Moment hierarchy for the spin-5/2 Heisenberg model on the rhombohedral lattice, J = (0.8, 1)

Spins 5/2 sit on the infinite rhombohedral lattice (triangular layers in ABC stacking). Its 3D cell has one site (A), and A(1,−1,0) is A shifted by (1,−1,0) cells. Each cell's six bonds form two symmetry classes:
class 1, J₁ = 0.8: A–A(1,−1,0), A–A(1,0,1), A–A(0,1,1) (in a layer, making sheets)
class 2, J₂ = 1: A–A(1,0,0), A–A(0,1,0), A–A(0,0,1) (between layers, making a connected net)
H = Σ J Sᵢ·Sⱼ counts each bond once, with ħ = 1. Bound the ground-state energy per site, e.

Bounds and proved ranges are rounded outwards (lower ends down, upper ends up). Gaps and percentages come from the printed numbers.

Let c₁, c₂ be the means of ⟨S·S⟩ over each class. Then e = 2.4 c₁ + 3c₂. Adding angular momenta shows 6c₂ ≥ −40 on a six-arm star (A, A(1,0,0), A(−1,0,0), A(0,1,0), A(0,−1,0), A(0,0,1), A(0,0,−1)) and 3c₁ + 3c₂ ≥ −35/2 on a tetrahedron (A, A(1,0,0), A(0,1,0), A(0,0,−1)). Multiplying by 0.1 and 0.8 and summing gives e ≥ −18.0000.

Any state bounds e from above. These repeat a unit along the given cell vectors, perhaps with commuting or disjoint gates on top, so that interval arithmetic can evaluate them on the infinite lattice.
optimized unit | repeated by | e ≤
two unentangled spins | (1,0,0) (1,−1,1) (0,1,1) | −11.25 + 10⁻⁶
two spins with 12 commuting gates exp(−iθSᶻSᶻ), one a bond, in local axes | (1,0,0) (1,−1,1) (0,1,1) | −12.0265
one 6-site cluster | (1,0,2) (1,−1,−1) (0,2,0) | −11.6277
one 6-site cluster joined by three 2-site gates | (1,0,2) (1,−1,−1) (0,2,0) | −11.8241

The matrix ⟨P†Q⟩ over any list of operators is positive semidefinite in every state. A ground state averaged over symmetries keeps its energy, so entries can be equated under translations and 12 point operations, and many vanish or coincide by spin symmetries and time reversal. Optimizing over the remaining entries, or moments, is a semidefinite program, whose dual certificate is verified in interval arithmetic. The list is centred on A, with 1 included, and reach is the sum of an operator's sites' distances from the centre, in bonds. For example, with A, A(1,−1,0), A(1,0,0) as sites 0 to 2, the matrix's real part, summed over components, includes
P \ Q | S₀ | S₁ | S₂ | iS₀×S₁ | iS₀×S₂
S₀ | 35/4 | c₁ | c₂ | −c₁ | −c₂
S₁ | c₁ | 35/4 | c₂ | c₁ | 0
S₂ | c₂ | c₂ | 35/4 | 0 | c₂
iS₀×S₁ | −c₁ | c₁ | 0 | 1225/16 − c₁ − ⟨(S₀·S₁)²⟩ | (35/4)c₂ − Re⟨(S₀·S₁)(S₀·S₂)⟩
iS₀×S₂ | −c₂ | 0 | c₂ | (35/4)c₂ − Re⟨(S₀·S₁)(S₀·S₂)⟩ | 1225/16 − c₂ − ⟨(S₀·S₂)²⟩

rung | operators added (how many) | moments | e ≥ | relative gap to −12.0265 | uncertified c₁, c₂ | seconds
1 | Sᵢ to reach 1 (13) | 8 | −15.9688 | 33% | −2.10, −3.65 | <0.1
2 | Sᵢ to reach 3 (147) | 97 | −15.9688 | 33% | −2.10, −3.65 | 0.1
3 | Sᵢ·Sⱼ on bonds to reach 3 (120) | 290 | −15.9688 | 33% | −2.10, −3.64 | 0.2
4 | Sᵢ×Sⱼ on bonds to reach 2 (36) | 350 | −13.2161 | 9.9% | −1.87, −2.91 | 0.7
5 | rank-2 SᵢSⱼ on bonds to reach 2 (36) | 350 | −13.2151 | 9.9% | −1.87, −2.91 | 0.6
6 | products of spins two steps apart to reach 2 (252) | 1222 | −12.9163 | 7.4% | −1.74, −2.91 | 2
7 | Sᵢ·Sⱼ on bonds to reach 4 (216); Sᵢ×Sⱼ on bonds to reach 4 (216); rank-2 SᵢSⱼ on bonds to reach 4 (216) | 3296 | −12.8228 | 6.6% | −1.72, −2.90 | 24
Rank 2 is the symmetric traceless part of the tensor product, and pairs two steps apart get all three products.

Starting from rung 6's −12.9163, each group of operators is either dropped or extended by one shell, and the extensions' gains were used to choose rung 7:
operators | e ≥ if dropped | next reach (how many) | moments | e ≥ if extended
Sᵢ | −15.5304 | not run | – | –
Sᵢ·Sⱼ on bonds | −13.1464 | 4 (216) | 1708 | −12.9163
Sᵢ×Sⱼ on bonds | −13.1463 | 3 (120) | 1857 | −12.8299
rank-2 SᵢSⱼ on bonds | −12.9166 | 3 (120) | 1857 | −12.9163
products of spins two steps apart | −13.2151 | not run | – | –
Dropping Sᵢ costs most, 2.6141 or 294% of that rung's gap. Of the extensions that were run, that of Sᵢ×Sⱼ on bonds gains most, 0.0864 or 9.7% of that rung's gap. Adding Sᵢ×Sⱼ on bonds gained 2.7527 at first, but only 0.23 of that is lost by dropping them now.

Rung 7 raises the −18.0000 worked out above to −12.8228, with a separate certificate that isn't printed. So −12.8228 ≤ e ≤ −12.0265, which is 0.7765 to 1.5728 below the unentangled state's −11.25. Minimizing and maximizing a mean under rung 6 and e ≤ −12.0265 bounds it too.
symmetry-averaged mean | rung 7, uncertified | best trial state | proved range
c₁ | −1.717 | −2.167 | −2.961 to 0.250
c₂ | −2.901 | −2.275 | −4.209 to −1.640
S·S on A–A(1,1,1) (2 steps) | 2.907 | not run | 0.709 to 6.196
S·S on A–A(1,1,0) (2 steps) | 1.787 | not run | −2.188 to 3.751
S·S on A–A(2,1,1) (3 steps) | −2.682 | not run | −4.091 to −0.393
S·S on A–A(2,−2,1) (3 steps) | −1.196 | not run | −3.201 to 2.465

At other values of J₁, rung 6 and a state with commuting gates, its repeating unit and angles chosen afresh for each row, give these bounds, beside the rung's uncertified means:
J₁ | e ≥ | e ≤ | relative gap | c₁ | c₂ | S·S on A–A(1,1,1)
0.2 | −15.9506 | −15.7333 | 1.4% | 5.90 | −6.50 | −5.79
0.4 | −12.8383 | −12.2163 | 5.1% | 2.81 | −5.40 | −1.81
0.6 | −12.2277 | −11.4966 | 6.4% | −0.37 | −3.86 | 1.61
1 | −14.1717 | −13.3452 | 6.2% | −2.36 | −2.36 | 2.98
1.2 | −15.6934 | −14.6914 | 6.8% | −2.68 | −2.01 | 2.81
1.6 | −19.1405 | −17.6388 | 8.5% | −3.02 | −1.55 | 2.39